A renormalized lower bound for the spin-1 XY chain with rhombic anisotropy

Each site n ∈ ℤ has a spin Sₙ of length 1 (ħ = 1), and

H = Σₙ [−SˣₙSˣₙ₊₁ − 0.5 SʸₙSʸₙ₊₁ − 0.25 [(Sˣₙ)² − (Sʸₙ)²]].

Bound the ground-state energy per site, e, by consistent marginals that a matrix-product tensor compresses.

Bounds are rounded outwards (lower ones down, upper ones up). Gaps come from the printed numbers.

Take the matrix-product state with A(+) = [[−3, 1], [−1, 0]], A(0) = [[4, 0], [0, 1]] and A(−) = [[−3, −1], [1, 0]]. On the entries 11, 12, 22 of a symmetric M, its transfer map M → ΣAMAᵀ is [[34, 0, 2], [0, 2, 0], [2, 0, 1]], with leading eigenvalue (35 + √1105)/2 ≈ 34.12. Contracting with the fixed point [[0.943, 0], [0, 0.057]] (shown rounded) on both sides gives ⟨SˣₙSˣₙ₊₁⟩ = 0.9859, ⟨SʸₙSʸₙ₊₁⟩ = 0.0564 and ⟨(Sˣₙ)² − (Sʸₙ)²⟩ = 0.5186, so e ≤ −1.1437. Bond dimension χ = 16 gives e ≤ −1.144109. The best product state found has −1.128906, which puts the correlation energy at about 0.015203. Gaps to −1.144109, in brackets below, are fractions of that.

Minimizing the energy over density matrices of a window whose left and right marginals agree gives e ≥ −1.212 on 2 sites (447%), −1.1472 on 3 (20%), −1.14491 on 4 (5.3%) and −1.144178 on 5 (0.45%), the last in 1 s.

Beyond four sites, keep only ω = (1⊗W⊗1)ρ(1⊗W⊗1)ᵀ, of side 9χ², where W sends the inner spins to the product of their matrices: ++ → [[8, −3], [3, −1]], +0 → [[−12, 1], [−4, 0]], +− → [[10, 3], [3, 1]], 0+ → [[−12, 4], [−1, 0]], 00 → [[16, 0], [0, 1]], 0− → [[−12, −4], [1, 0]], −+ → [[10, −3], [−3, 1]], −0 → [[−12, −1], [4, 0]], −− → [[8, 3], [−3, −1]], and so on. If R and L multiply in one more spin's matrix on the right and on the left, the next length's ω′ ⪰ 0 has tr_right ω′ = (1⊗R)ω(1⊗R)ᵀ and tr_left ω′ = (L⊗1)ω(L⊗1)ᵀ. The state is also averaged over the rotation by π about z and the rotation by π about x, which the four-site ρ must respect. The true state meets all these conditions whatever the tensor, so each entry below is a lower bound on e. A column ends when it stalls, closes the gap or grows costly.

sites | side of ρ | the tensor above | a χ = 3 tensor with energy −1.144105
6 | 729 | −1.144143 (0.22%), 0.2 s | −1.144130 (0.14%), 1 s
8 | 6561 | −1.144133 (0.16%), 0.2 s | −1.144114 (0.033%), 3 s
12 | 3¹² | −1.144133 (0.16%), 0.5 s | −1.144114 (0.033%), 7 s
16 | 3¹⁶ | not run | −1.144114 (0.033%), 11 s

Compression leaves a gap of 0.000005 at best in this table, 14 times smaller than the 0.000069 of five full sites. A random χ = 2 tensor gives −1.144136 (0.18%) on 12 sites. Altogether −1.144114 ≤ e ≤ −1.144109. The lower bound comes from the table's entry for 12 sites and χ = 3, and the upper from the state with χ = 16, by separate certificates that are not printed.

uncertified mean | optimum on 12 sites, χ = 3 | a trial state of large χ
SˣₙSˣₙ₊₁ | 0.9849 | 0.9850
SʸₙSʸₙ₊₁ | 0.0631 | 0.0631
(Sˣₙ)² − (Sʸₙ)² | 0.5104 | 0.5104